A one-dimensional cluster A₂B₂ with contact forces

The real line holds two bosons A of mass 9 and two bosons B of mass 1. H = Σpᵢ²/2mᵢ + Σgᵢⱼδ(xᵢ − xⱼ) over six pairs (ħ = 1), where g(AA) = −1, g(AB) = −2 and g(BB) = 0. Is A₂B₂ stable, and where is the bottom E of its spectrum?

Decimal bounds, including those on the margin of stability, are rounded outwards (lower ones down, upper ones up). Percentages come from the printed bounds.

A pair of reduced mass μ has the cusp exp(−κ|x|), with κ = −μg: κ(AA) = 1 × 9/2 = 9/2, κ(AB) = 2 × 9/10 = 9/5 and κ(BB) = 0 × 1/2 = 0. So A₂ is bound at −½ × 9/2 × 1 = −9/4 and AB is bound at −½ × 9/5 × 2 = −9/5.

Hall–Post: the internal kinetic energy is the sum of the pairs' relative ones with weights (mᵢ + mⱼ)/20, and each weight divides that pair's energy. That gives E ≥ −(9/4)/(9/10) − 4 × (9/5)/(1/2) = −169/10 = −16.9000.

Barta: E is at least the least Hψ/ψ of any positive ψ. The product ψ of the six cusps cancels every δ, and decays in each gap at the rate a = Σκ of the pairs spanning it. With vᵢ = −∂ᵢ ln ψ/mᵢ, the four orderings up to reflection have
ordering | a | v | Hψ/ψ = −Σ½mv² | probability
AABB | 81/10, 36/5, 18/5 | −9/10, 1/10, 18/5, 18/5 | −729/200 − 9/200 − 162/25 − 162/25 = −333/20 | 81/250
ABAB | 81/10, 81/10, 18/5 | −9/10, 0, 1/2, 18/5 | −729/200 − 9/8 − 162/25 = −45/4 | 36/125
ABBA | 81/10, 81/10, 81/10 | −9/10, 0, 0, 9/10 | −729/200 − 729/200 = −729/100 | 8/125
BAAB | 18/5, 81/10, 18/5 | −18/5, −1/2, 1/2, 18/5 | −162/25 − 9/8 − 9/8 − 162/25 = −1521/100 | 81/250
The least value, in AABB, proves E ≥ −333/20 = −16.6500. The probabilities go as 1/Πa, halved for ABBA and BAAB with no separate mirror image, and averaging gives E ≤ −35073/2500 = −14.0292.

The v need not be a gradient. Squaring ∂ᵢ + mᵢvᵢ proves E ≥ −max Σ½mv² whenever the separation speeds of two neighbours, before and after their exchange, add up to at least −2g: 2 for AA, 4 for AB and 0 for BB. The optimum rounds to this, with v reversed and negated in mirror images.
ordering | v | Σ½mv²
AABB | −0.87, 0.13, 3.29, 3.29 | 14.3062
ABAB | −1.12, −0.09, 0.75, 3.49 | 14.27015
ABBA | −1.26, 0, 0, 1.26 | 14.2884
BAAB | −3.47, −0.5, 0.5, 3.47 | 14.2909
In AABB, for instance, AA has 2 × 1 = 2, AB has 3.16 + 0.84 = 4 with ABAB and BB has 2 × 0 = 0. Hence E ≥ −14.3062.

For an upper bound, let the rate in a gap depend freely on the two groups that it separates: a = 8.7 for A–AB₂, 3.4 for B–A₂B, 6.8 for A₂–B₂ and 8.8 for AB–AB.
ordering | probability | v | Σ½mv² | contacts Σga
AABB | 0.3434 | −29/30, 19/90, 3.4, 3.4 | 15.97 | −8.7 − 13.6 = −22.3
ABAB | 0.2653 | −29/30, −0.1, 0.6, 3.4 | 11.61 | −17.4 − 17.6 − 6.8 = −41.8
ABBA | 0.0518 | −29/30, −0.1, 0.1, 29/30 | 8.420 | −17.4 − 17.4 = −34.8
BAAB | 0.3395 | −3.4, −0.6, 0.6, 3.4 | 14.80 | −6.8 − 8.8 − 6.8 = −22.4
The unrounded entries give E ≤ −14.1328, and sums of 3, 8 and 24 such functions, with identical particles told apart and then symmetrized, give −14.1489, −14.1778 and −14.1830 (1.2 s).

Against E ≤ −14.1830, relative gaps are 19% for Hall–Post, 17% for Barta and 0.77% for the unrounded v, whose bound is −14.2915 (10 ms). Uncertified, the optimum's multipliers (and the trial state) give probability 0.373 (0.353) to AABB, 0.350 (0.339) to BAAB and 0.240 (0.262) to ABAB, the trial state's three likeliest orderings, while ⟨δ⟩ is 5.70 (5.87) for AA, 2.86 (2.81) for AB and 1.65 (1.64) for BB.

The same bound on the fragments gives thresholds of at least −8.2037 for B + A₂B, at least −3.6091 for A + AB₂, −18/5 for AB + AB and −9/4 for A₂ + B₂. So A₂B₂ is stable, by at least 5.9793, or about 42% of |E|.